Delsarte–Yudin bounds for 116 particles on the sphere S² with the logarithmic repulsion −ln r

N = 116 classical particles lie on the unit sphere in ℝ³, and r is the chord between two. The energy E sums −ln r over all 6670 pairs, and E₀ is its minimum.

Bounds are rounded outwards (lower ones down, upper ones up). Gaps come from the printed bounds, and shares of the gap are rounded so that they add up.

With t = x·y = 1 − r²/2, a pair has f(t) = −½ ln(2 − 2t). The zonal polynomials of S² are P₁ = t, P₂ = (3t² − 1)/2, P₃ = (5t³ − 3t)/2, P₄ = (35t⁴ − 30t² + 3)/8, P₅ = (63t⁵ − 70t³ + 15t)/8, P₆ = (231t⁶ − 315t⁴ + 105t² − 5)/16, … By the addition theorem, each structure factor S_k = 1 + (1/58) Σ_pairs P_k(t) is a sum of squares. For h = Σ c_k P_k,
E = 6728 c₀ − 58 h(1) + Σ_pairs (f − h) + 58 Σ_(k≥1) c_k S_k,
so E₀ ≥ 6728 c₀ − 58 h(1) if h ≤ f and c₁, c₂, … ≥ 0.

Where should h touch f? The uniform moments are ⟨t^j⟩ = 0, 1/3, 0, 1/5, 0, 1/7, 0, 1/9, 0, … If S₁ to S_m vanished, a particle's 115 partners would have Σ t^j = 116⟨t^j⟩ − 1 = −1, 113/3, −1, 111/5, −1, 109/7, −1, 107/9, −1, … up to j = m. Rule m, the Gauss or Radau quadrature for these sums, puts w partners at each root t of a polynomial. As f's derivatives are nonnegative, its Hermite interpolant there is an h ≤ f. Each has c_k ≥ 0, and proves E₀ ≥ 58 Σ w f. The last column is the rule's own 1 + Σ w P_(m+1)(t), which no real configuration can make negative. The table skips some m, and its entries are calculated from the unrounded t and w.
m | polynomial | t (w) | f(t) | lower bound | S_(m+1)
1 | 115t + 1 | −0.009 (115) | −0.3509 | −2341 | −56
2 | (t + 1)(171t − 55) | −1 (28.74), 0.322 (86.26) | −0.6931, −0.1525 | −1919 | −62
3 | 168t² + 3t − 55 | −0.581 (57.48), 0.563 (57.52) | −0.5757, 0.06770 | −1694 | −43
4 | (t + 1)(275t² − 104t − 55) | −1 (12.77), −0.296 (58.9), 0.675 (43.33) | −0.6931, −0.4764, 0.2148 | −1601 | −46
5 | 535t³ + 15t² − 315t − 3 | −0.777 (31.91), −0.010 (51.07), 0.758 (32.02) | −0.6340, −0.3513, 0.3633 | −1539.5 | −36
7 | 875t⁴ + 35t³ − 735t² − 15t + 72 | −0.863 (19.97), −0.347 (37.44), 0.326 (37.45), 0.843 (20.15) | −0.6576, −0.4954, −0.1491, 0.5796 | −1483.9 | −31
13 | degree 7 | −0.950 (7.39), −0.746 (15.96), −0.416 (21.78), −0.016 (23.86), 0.383 (21.82), 0.715 (16.1), 0.925 (8.09) | −0.6805, −0.6252, −0.5204, −0.3547, −0.1049, 0.2809, 0.9487 | −1443.70 | −20
18 | degree 10 | −1 (1.09), −0.932 (6.57), …, 0.581 (14.06), 0.794 (10.46), 0.937 (6.06) | −0.6931, −0.6758, …, 0.08844, 0.4431, 1.038 | −1440.577 | −5.5
19 | degree 10 | −0.978 (3.29), −0.885 (7.49), …, 0.587 (13.68), 0.796 (10.31), 0.937 (6.03) | −0.6876, −0.6634, …, 0.09576, 0.4470, 1.039 | −1440.552 | 7.0
At m = 20, the rule has a root outside (−1, 1). Rule 19 has S₂₁ = 21, S₂₂ = −7.1, S₂₃ = −7.1, S₂₄ = 2.7, S₂₅ = −2.3.

For an explicit h of degree 5, round the nodes to −0.8, −0.8, 0, 0, 0.8, 0.8 (doubled where h is tangent). Calculated unrounded and shown to 5 decimals, f's divided differences are
order 0: −0.64047, −0.64047, −0.34657, −0.34657, 0.45815, 0.45815
order 1: 0.27778, 0.36737, 0.5, 1.0059, 2.5
order 2: 0.11199, 0.16579, 0.63237, 1.86763
order 3: 0.06726, 0.29161, 1.54407
order 4: 0.14022, 0.78278
order 5: 0.4016
h = −0.64047 + 0.27778(t + 0.8) + 0.11199(t + 0.8)² + 0.06726(t + 0.8)²t + 0.14022(t + 0.8)²t² + 0.4016(t + 0.8)²t²(t − 0.8)
= −0.34657 + 0.5t + 0.10372t² + 0.03459t³ + 0.4615t⁴ + 0.4016t⁵
= −0.2197 + 0.69287 P₁ + 0.33286 P₂ + 0.19232 P₃ + 0.10549 P₄ + 0.051 P₅.
Here f − h = (t + 0.8)²t²(t − 0.8)² f⁽⁶⁾(ξ)/720 ≥ 0, h(1) = 1.15484 and E₀ ≥ −1546.

Rule 19 violates S₂₂ ≥ 0. Linear programs go further, with h ≤ f proved in interval arithmetic.
degree | k > 19 held at S_k ≈ 0 | nearest shells t (w) with w ≥ 0.01, uncertified | lower bound | next S_k ≤ −0.002 (k ≤ 48) | seconds
22 | 22 | 0.588 (13.65), 0.796 (10.3), 0.937 (6.03) | −1440.551 | S₂₃ = −14 | 0.1
23 | 22, 23 | 0.589 (13.51), 0.796 (10.26), 0.937 (6.02) | −1440.546 | S₂₄ = −13 | 0.1
24 | 22, 23, 24 | 0.592 (13.22), 0.796 (10.2), 0.937 (6.02) | −1440.541 | S₂₅ = −14 | 0.1
25 | 22, 23, 24, 25 | 0.599 (12.51), 0.797 (10.09), 0.938 (6) | −1440.534 | S₂₆ = −13 | 0.1
48 | 21, 22, 23, 24, 25, 26, 27, 28, 29, 30, 31, 32, 33, 37, 38, 39, 43, 44, 45, 46, 47, 48 | 0.762 (5.51), 0.817 (5.57), 0.938 (5.89) | −1440.486 | – | 0.4

The best of 1000 numerical descents has, numerically, the point group D2, 29 kinds of site and the Delaunay coordinations 5 (×12), 6 (×104), with t from −0.999 to 0.949. Its verified energy gives −1440.486 ≤ E₀ ≤ −1440.258. Random positions average −1288.3, so the correlation energy (the amount that the upper bound saves) is 152.0. Relative to the correlation energy, the gap is 593% at degree 1, 315% at 2, 167% at 3, 106% at 4, 65% at 5, 29% at 7, 2.3% at 13, 0.21% at 18, 0.19% at 19, 0.19% at 22, 0.19% at 23, 0.19% at 24, 0.18% at 25 and 0.15% at 48.

Of the remaining gap of 0.228, Σ (f − h) supplies 44.7% (all shares are uncertified, and from unrounded values). Here the trial's pairs are assigned to the relaxed optimum's nearest shell in t, for the first 7 of 21:
r | partners, relaxed | partners, trial | share of gap
0.352 | 5.89 | 5.9 | 40.1%
0.604 | 5.57 | 5.62 | 3.3%
0.690 | 5.51 | 5.72 | 0.4%
0.899 | 9.35 | 8.1 | 0.1%
0.979 | 4.50 | 4.93 | under 0.1%
1.063 | 1.75 | 3.62 | under 0.1%
1.172 | 11.4 | 8.38 | under 0.1%
The S_k supply 55.3%, with 33.9% from those that the next table leaves out. Forbidding P_k at degree 48 adds the last column to the relative gap. A 0 means zero within the solvers' tolerance.
k | c_k | relaxed S_k | trial S_k | share of gap | loss
1 | 0.737 | 0 | 0 | 0% | 1600%
2 | 0.395 | 0 | 5.8×10⁻⁶ | 0.1% | 497%
17 | 0.000871 | 0 | 0.077 | 1.7% | 0.25%
18 | 0.000249 | 0 | 0.36 | 2.3% | 0.048%
19 | 0 | 0.26 | 5.4 | 0% | 0
20 | 0 | 17 | 6.8 | 0% | 0
21 | 0.000114 | 0 | 2.2 | 6.3% | 0.00053%
22 | 0.000275 | 0 | 0.81 | 5.7% | 0.020%
23 | 0.000410 | 0 | 0.51 | 5.3% | 0.021%

No slack term can exceed the gap, so a ground state has every r ≥ 0.14 (by interval bounds on the last f − h; the trial's least is 0.319) and S₁ ≤ 0.228/(58c₁) ≤ 0.0054, or |Σx| ≤ 0.80.